The spinless Salpeter equation for a particle of mass 5 in a power plus a logarithm

In the continuum in three dimensions (ħ = c = 1), H = √(p² + 25) + V(r), with V = r² − 0.2 ln r. Bound the lowest level E for ℓ = 0, 1 and 2. Gaps are relative to the kinetic energy, without the rest mass.

Bounds are rounded outwards (lower ones down, upper ones up). Gaps and other percentages come from the printed numbers.

Two local substitutes for the root give lower bounds. One is Herbst's inequality, which in the sector ℓ is |p| ≥ C/r with C = 2Γ(ℓ/2 + 1)²/Γ(ℓ/2 + ½)². It's applied after √(p² + 25) ≥ s|p| + 5√(1 − s²) for any s in [0, 1]. The other uses that the square root is operator monotone: for any φ(r), 25 + p² ≥ M = 25 + φ′ + (2ℓ + 2)φ/r − φ², so H ≥ V + √M if M ≥ 0. From above, the root lies below each tangent (25 + p² + μ²)/(2μ), which gives a Schrödinger operator, and Ritz's method can take it exactly in momentum space. All bounds are proved in interval arithmetic. Brackets show the gap to the best bound on the other side.

For ℓ = 0, where the kinetic energy is about 0.423 (uncertified):
- With C = 2/π and s = 0.25, V + 0.25C/r ≥ 0.7068, with its minimum at r ≈ 0.51, and the mass adds about 4.8412, so E ≥ 5.548 (113%).
- φ = 12r/(4 + r²) gives M = 25 + 36/(4 + r²) − 168r²/(4 + r²)² and E ≥ 5.940 (21%), tightest at r ≈ 0.68.
- φ = 21.4r/(4 + r²) − 2.87r/(1 + r²) gives M = 25 − 8.61/(1 + r²) + 64.2/(4 + r²) − 2.4969r²/(1 + r²)² + 122.836r²/((1 + r²)(4 + r²)) − 500.76r²/(4 + r²)² and E ≥ 6.013 (3.4%), tightest at r ≈ 0.41 and 0.93.
- The best φ solves a Klein–Gordon problem: a validated node count shows 25 + p² ≥ max(6.0261 − V, 0)², so E ≥ 6.0261 (0.27%).
- The nonrelativistic tangent μ = 5 adds 5 to the level of p²/10 + V, at most 1.05408, so E ≤ 6.0541 (6.6%).
- The tangent μ = 5.43 adds about 5.01703 to the level of p²/10.86 + V, at most 1.01961, so E ≤ 6.0367 (2.5%).
- The radial function e^(−2.4r) has ⟨V⟩ ≈ 0.65000 and ⟨p²⟩ = 5.76, so Jensen's inequality would put its kinetic term below 5.54617. Its momentum density, ∝ p²/(p² + 5.76)⁴, gives about 5.50468, so E ≤ 6.1547 (30%).
- Polynomials of 4, 6 and 8 terms times e^(−8r) give E ≤ 6.09404, 6.02740 and 6.02726 (3.3 s).
So 6.0261 ≤ E ≤ 6.02726, a gap of 0.27%. The last Ritz step gained 12% of that.

For ℓ = 1, where the kinetic energy is about 0.734 (uncertified):
- With C = π/2 and s = 0.4, V + 0.4C/r ≥ 1.4565, with its minimum at r ≈ 0.73, and the mass adds about 4.5826, so E ≥ 6.039 (70%).
- φ = 4r/√(1 + r²) gives M = 25 + 20/√(1 + r²) − 16r²/(1 + r²) − 4r²/(1 + r²)^(3/2) and E ≥ 6.432 (17%), tightest at r ≈ 0.89.
- The best φ gives E ≥ 6.5542 (0.23%).
- The nonrelativistic tangent μ = 5 adds 5 to the level of p²/10 + V, at most 1.62249, so E ≤ 6.6225 (9.3%).
- The tangent μ = 5.74 adds about 5.04770 to the level of p²/11.48 + V, at most 1.52371, so E ≤ 6.5715 (2.4%).
- The radial function r e^(−3r) has ⟨V⟩ ≈ 0.89046 and ⟨p²⟩ = 9, so Jensen's inequality would put its kinetic term below 5.83096. Its momentum density, ∝ p⁴/(p² + 9)⁶, gives about 5.78560, so E ≤ 6.6761 (17%).
- Polynomials of 4, 6 and 8 terms times r e^(−5r) give E ≤ 6.55966, 6.55605 and 6.55591 (2.5 s).
So 6.5542 ≤ E ≤ 6.55591, a gap of 0.23%. The last Ritz step gained 8.2% of that.

For ℓ = 2, where the kinetic energy is about 1.04 (uncertified):
- With C = 8/π and s = 0.5, V + 0.5C/r ≥ 2.245, with its minimum at r ≈ 0.90, and the mass adds about 4.330, so E ≥ 6.57 (50%).
- The best φ gives E ≥ 7.0925 (0.20%).
- The nonrelativistic tangent μ = 5 adds 5 to the level of p²/10 + V, at most 2.21600, so E ≤ 7.2160 (12%).
- The tangent μ = 6 adds about 5.08333 to the level of p²/12 + V, at most 2.03201, so E ≤ 7.1154 (2.2%).
- The radial function r² e^(−3.6r) has ⟨V⟩ ≈ 1.10051 and ⟨p²⟩ = 12.96, so Jensen's inequality would put its kinetic term below 6.16117. Its momentum density, ∝ p⁶/(p² + 12.96)⁸, gives about 6.10766, so E ≤ 7.2082 (11%).
- Polynomials of 4, 6 and 8 terms times r² e^(−10r) give E ≤ 7.3421, 7.1060 and 7.0946 (3.2 s).
So 7.0925 ≤ E ≤ 7.0946, a gap of 0.20%.

The step from ℓ = 0 to ℓ = 1 is therefore between 0.5269 and 0.5299.